When does the well r e^(−r) − r e^(−2r) first bind in the s wave? Pointwise and averaged bounds

Take H = −∇² − g v(r) (ħ = 1, mass ½) in the continuum in three dimensions, with v(r) = r e^(−r) − r e^(−2r). Bound states with ℓ = 0 appear at g = g₁, g₂, …. Write the radial function at zero energy as f/r, and bound g₁ by iterating from f₀ = 1 − e^(−r). Compare the start 1 − e^(−3r), and the case of v multiplied by e^(−r).

Bounds are rounded outwards (lower ones down, upper ones up), and Temple's parameter ρ is rounded down. Errors and gaps come from the printed numbers.

Let h = Gf be the bounded solution of −h″ = v f with h(0) = 0. G has a positive kernel and eigenvalues 1/gⱼ, so g₁ lies between the extremes of f/Gf for any positive f (Collatz–Wielandt). Put fₙ₊₁ = Gfₙ.

v f₀ = r e^(−r) − 2r e^(−2r) + r e^(−3r)
f₁ = 85/54 − (2 + r)e^(−r) + (1/2 + r/2)e^(−2r) − (2/27 + r/9)e^(−3r)
f₀/f₁ has its minimum 1/(85/54) = 54/85 ≈ 0.63529 at r = ∞, and has its maximum, from the slopes, 1/(11/18) = 18/11 ≈ 1.6364 at r = 0.
v f₁ = 85r e^(−r)/54 − (193r/54 + r²)e^(−2r) + (5r/2 + 3r²/2)e^(−3r) − (31r/54 + 11r²/18)e^(−4r) + (2r/27 + r²/9)e^(−5r)
f₂ = 9270353/4320000 − (85/27 + 85r/54)e^(−r) + (137/108 + 301r/216 + r²/4)e^(−2r) − (8/27 + r/2 + r²/6)e^(−3r) + (223/6912 + 2r/27 + 11r²/288)e^(−4r) − (38/16875 + 22r/3375 + r²/225)e^(−5r)
f₁/f₂ has its minimum (85/54)/(9270353/4320000) = 6800000/9270353 ≈ 0.73352 at r = ∞, and has its maximum, from the slopes, (11/18)/(18461/24000) = 44000/55383 ≈ 0.79447 at r = 0. Then f₃ and f₄ are found in the same way, but not written out.

G is symmetric, so aᵢ₊ⱼ = ∫₀^∞ v fᵢ fⱼ dr depends only on i + j, and each aₖ/aₖ₊₁ is a Rayleigh quotient above g₁.
a₀ = 1 − 3/4 + 1/3 − 1/16 = 25/48 ≈ 0.5208333
a₁ = 654557/972000 ≈ 0.6734126, a₀/a₁ = 506250/654557 ≈ 0.7734239
a₂ ≈ 0.890131844, a₁/a₂ ≈ 0.7565312
a₃ ≈ 1.17997351, a₂/a₃ ≈ 0.7543660
a₄ ≈ 1.56481723, a₃/a₄ ≈ 0.7540647

Temple's inequality needs a number ρ ≤ g₂. Here Tr G = ∫ r v dr = 7/4 = 1.75, so g₁ ≤ a₁/a₂ ≤ 0.7566 gives g₂ ≥ 1/(7/4 − 1/0.7566) ≥ 2.33. With ρ = 2.33, g₁ ≥ (ρaₖ₊₁ − aₖ)/(ρaₖ₊₂ − aₖ₊₁) if the numerator is positive, and k = 0 gives about 1.04822/1.40059. The row for fₙ gives the extremes of fₙ₋₁/fₙ, and then Temple's lower and Rayleigh's upper bound from the unrounded moments up to a₂ₙ, each pair with its relative gap.

iterate | least ratio | greatest | gap/g₁ | Temple | Rayleigh | gap/g₁
f₁ | 0.635 | 1.637 | 133% | 0.7484 | 0.7566 | 1.1%
f₂ | 0.733 | 0.795 | 8.2% | 0.753920 | 0.754065 | 0.019%
f₃ | 0.7507 | 0.7589 | 1.1% | 0.7540126 | 0.7540156 | 0.00040%
f₄ | 0.75353 | 0.75467 | 0.15% | 0.754014485 | 0.754014548 | 8.4×10⁻⁶%

A validated node count gives 0.7540145255 < g₁ < 0.7540145256, and g₂ ≈ 5.211. Measured from the middle of that interval, the last step divided the least ratio's error by 6.8 and Rayleigh's by 48. Knowing g₂ ≥ 5.21 would raise Temple's bound at f₂ to 0.75401377, and cut its error from 0.013% to 0.00010%.

Starting instead from f₀ = 1 − e^(−3r):
v f₀ = r e^(−r) − r e^(−2r) − r e^(−4r) + r e^(−5r)
f₁ = 6939/4000 − (2 + r)e^(−r) + (1/4 + r/4)e^(−2r) + (1/32 + r/16)e^(−4r) − (2/125 + r/25)e^(−5r)
f₀/f₁ has its minimum 1/(6939/4000) = 4000/6939 ≈ 0.57645 at r = ∞, and has its maximum, from the slopes, 3/(291/400) = 400/97 ≈ 4.1237 at r = 0. Then f₂ is found in the same way, but not written out.
a₀ = 1 − 1/4 − 1/8 + 2/25 + 1/49 − 1/64 = 55647/78400 ≈ 0.7097832
a₁ ≈ 0.860111722, a₀/a₁ ≈ 0.8252221
a₂ ≈ 1.12873385, a₁/a₂ ≈ 0.7620146
So a₁/a₂ gives g₁ ≤ 0.7621, an error of 1.1% instead of 0.34%, and f₁/f₂ lies between 0.720 and 0.836, a gap of 15% instead of 8.2%.

For v multiplied by e^(−r), from f₀ = 1 − e^(−r):
v f₀ = r e^(−2r) − 2r e^(−3r) + r e^(−4r)
f₁ = 115/864 − (1/4 + r/4)e^(−2r) + (4/27 + 2r/9)e^(−3r) − (1/32 + r/16)e^(−4r)
f₀/f₁ has an interior minimum just above 7.15 at r ≈ 2.0, and has its maximum, from the slopes, 1/(13/144) = 144/13 ≈ 11.077 at r = 0. Then f₂ is found in the same way, but not written out.
a₀ = 1/4 − 1/3 + 3/16 − 1/25 = 77/1200 ≈ 0.06416667
a₁ ≈ 0.0085995626, a₀/a₁ ≈ 7.461620
a₂ ≈ 0.0011558691, a₁/a₂ ≈ 7.439910
a₃ ≈ 0.00015540757, a₂/a₃ ≈ 7.437663
a₄ ≈ 0.000020895459, a₃/a₄ ≈ 7.437385
Tr G = 19/108 ≈ 0.17593 and g₁ ≤ a₁/a₂ ≤ 7.44 allow ρ = 24. Temple's quotient at f₂ is about 0.00257391253/0.000346083437, so the moments give 7.437260 ≤ g₁ ≤ 7.437385, while f₁/f₂ lies between 7.391 and 7.58. These gaps are 0.0017% and 2.5% of the node count's g₁ ≈ 7.4373.